The best order of 9 unequal ions in a linear harmonic trap

9 classical particles move on the x axis: 6 of kind A (charge q = 2, trap energy x²), 2 of kind B (charge q = 4, trap energy 2x²) and 1 of kind C (charge q = 9, trap energy 4.5x²). A pair at distance r adds qq′/r. Find the order in the ground state, and enclose its energy E₀.

Bounds, including the cost of other orders, are rounded outwards (lower ones down, upper ones up), and the closest rival's energy down and its slack up. Percentages come from the printed bounds.

Clusters first. Write each trap energy as kx²/2. The k total 29, so Lagrange's identity bounds the trap energy below by Σ_pairs kk′r²/58, and each pair can be minimized alone.
pair | number | energy | best r | minimum
AA | 15 | (2/29)r² + 4/r | 3.072 | 1.9529
AB | 12 | (4/29)r² + 8/r | 3.072 | 3.9058
AC | 6 | (9/29)r² + 18/r | 3.072 | 8.7882
BB | 1 | (8/29)r² + 16/r | 3.072 | 7.8117
BC | 2 | (18/29)r² + 36/r | 3.072 | 17.5763
So E₀ ≥ 171.85. The sum of a triple's three such pair energies has the minimum (certified as below) AAA 6.537 (×20), ABA 10.646 (×30), ACA 20.598 (×15), ABB 17.166 (×6), ACB 32.243 (×12), BCB 46.616 (×1). Each pair lies in 7 triples, and dividing the total by 7 gives E₀ ≥ 185.08. The 126 clusters of 4, divided by 21, give 197.71. The 126 clusters of 5, divided by 35, give 207.26.

In a fixed order each pair energy is convex in x′ − x, so it lies above its tangent at trial positions, a constant force qq′/r². The particles then decouple. With G the net force on one from the others, minimizing kx²/2 − Gx gives E ≥ E_trial − Σ (kx − G)²/(2k) for that whole order. Take AAABCBAAA at −4.22, −3.28, −2.48, −1.52, 0, 1.52, 2.48, 3.28, 4.22. For each later particle, a row gives the distance, the pair energy and the force on that particle.
A₁ | 0.94, 4.255319, 4.527 | 1.74, 2.298851, 1.321 | 2.7, 2.962963, 1.097 | 4.22, 4.265403, 1.011 | 5.74, 1.393728, 0.243 | 6.7, 0.597015, 0.089 | 7.5, 0.533333, 0.071 | 8.44, 0.473934, 0.056
A₂ | 0.8, 5, 6.25 | 1.76, 4.545455, 2.583 | 3.28, 5.487805, 1.673 | 4.8, 1.666667, 0.347 | 5.76, 0.694444, 0.121 | 6.56, 0.609756, 0.093 | 7.5, 0.533333, 0.071
A₃ | 0.96, 8.333333, 8.681 | 2.48, 7.258065, 2.927 | 4, 2, 0.5 | 4.96, 0.806452, 0.163 | 5.76, 0.694444, 0.121 | 6.7, 0.597015, 0.089
B₄ | 1.52, 23.684211, 15.582 | 3.04, 5.263158, 1.731 | 4, 2, 0.5 | 4.8, 1.666667, 0.347 | 5.74, 1.393728, 0.243
C₅ | 1.52, 23.684211, 15.582 | 2.48, 7.258065, 2.927 | 3.28, 5.487805, 1.673 | 4.22, 4.265403, 1.011
B₆ | 0.96, 8.333333, 8.681 | 1.76, 4.545455, 2.583 | 2.7, 2.962963, 1.097
A₇ | 0.8, 5, 6.25 | 1.74, 2.298851, 1.321
A₈ | 0.94, 4.255319, 4.527
particle | G | kx | slack
A₁ | −8.415 | −8.44 | 0.00016
A₂ | −6.611 | −6.56 | 0.00065
A₃ | −4.91 | −4.96 | 0.00063
B₄ | −6.042 | −6.08 | 0.00018
C₅ | 0 | 0 | 0
B₆ | 6.042 | 6.08 | 0.00018
A₇ | 4.91 | 4.96 | 0.00063
A₈ | 6.611 | 6.56 | 0.00065
A₉ | 8.415 | 8.44 | 0.00016
The rows' pair energies sum to 16.780546 + 18.53746 + 19.689309 + 34.007764 + 40.695484 + 15.841751 + 7.298851 + 4.255319, and the trap adds 78.676000. The minimum for AAABCBAAA is therefore in [235.7792, 235.7825].

trial for AAABCBAAA | lower | upper | gap/E₀
equal spacing 1.1 from −4.4, matched to the equilibrium | 123 | 246 | 52%
equilibrium rounded to 0.1 | 234.7 | 235.9 | 0.51%
equilibrium rounded to 0.01 | 235.7792 | 235.7825 | 0.0014%
equilibrium rounded to 0.001 | 235.78207 | 235.78229 | 9.3×10⁻⁵%
Measured from the final upper bound, the cluster bounds leave 27%, 22%, 16% and 12%.

The closest rival, AAABCABAA, taken at −4.22, −3.28, −2.48, −1.52, −0.01, 1.25, 2.2, 3.23, 4.19, has the unbalanced forces 0.023, −0.056, 0.035, −0.147, 0.084, 0.149, −0.144, 0.119, −0.073, so it can't go below its energy less its slack, 235.885 − 0.018 = 235.867. Certifying all 128 orders (up to reflection) at their equilibria, in interval arithmetic, took 0.4 s. The table has the lowest 14 and the highest two.
rank | order | spacings | E, at least
1 | AAABCBAAA | 0.94, 0.80, 0.96, 1.52, 1.52, 0.96, 0.80, 0.94 | 235.78226
2 | AAABCABAA | 0.94, 0.80, 0.96, 1.51, 1.26, 0.95, 1.03, 0.95 | 235.884
3 | AAAACBBAA | 0.94, 0.79, 0.75, 1.28, 1.50, 1.16, 1.04, 0.95 | 235.972
4 | AABACABAA | 0.95, 1.03, 0.94, 1.26, 1.26, 0.94, 1.03, 0.95 | 235.990
5 | AAABACBAA | 0.93, 0.79, 0.94, 0.91, 1.24, 1.57, 1.06, 0.96 | 236.213
6 | AAABBCAAA | 0.93, 0.79, 0.94, 1.12, 1.49, 1.35, 0.83, 0.95 | 236.269
7 | AAAABCBAA | 0.93, 0.78, 0.72, 0.90, 1.49, 1.58, 1.06, 0.96 | 236.310
8 | AAACABBAA | 0.95, 0.83, 1.35, 1.23, 0.90, 1.14, 1.03, 0.95 | 236.484
9 | AAABCAABA | 0.94, 0.80, 0.96, 1.51, 1.24, 0.73, 0.96, 1.21 | 236.528
10 | AAAACBABA | 0.93, 0.79, 0.75, 1.27, 1.49, 0.93, 0.97, 1.22 | 236.538
11 | AAACBABAA | 0.95, 0.83, 1.35, 1.48, 0.89, 0.91, 1.02, 0.95 | 236.560
12 | AABAACBAA | 0.95, 1.02, 0.90, 0.70, 1.22, 1.57, 1.06, 0.96 | 236.584
13 | AAABACABA | 0.93, 0.79, 0.94, 0.90, 1.23, 1.30, 1.01, 1.23 | 236.600
14 | AAAACABBA | 0.93, 0.79, 0.75, 1.27, 1.24, 0.92, 1.21, 1.23 | 236.607
127 | BAAAAAABC | 1.01, 0.70, 0.65, 0.62, 0.62, 0.63, 0.83, 1.54 | 247.53
128 | BBAAAAAAC | 1.29, 0.87, 0.64, 0.62, 0.61, 0.62, 0.66, 1.26 | 248.00
The first equilibrium's energy is at most 235.78227. So 235.78226 ≤ E₀ ≤ 235.78227, and the ground state is AAABCBAAA. Any inequivalent order costs at least 0.10 more, about 0.042% of E₀.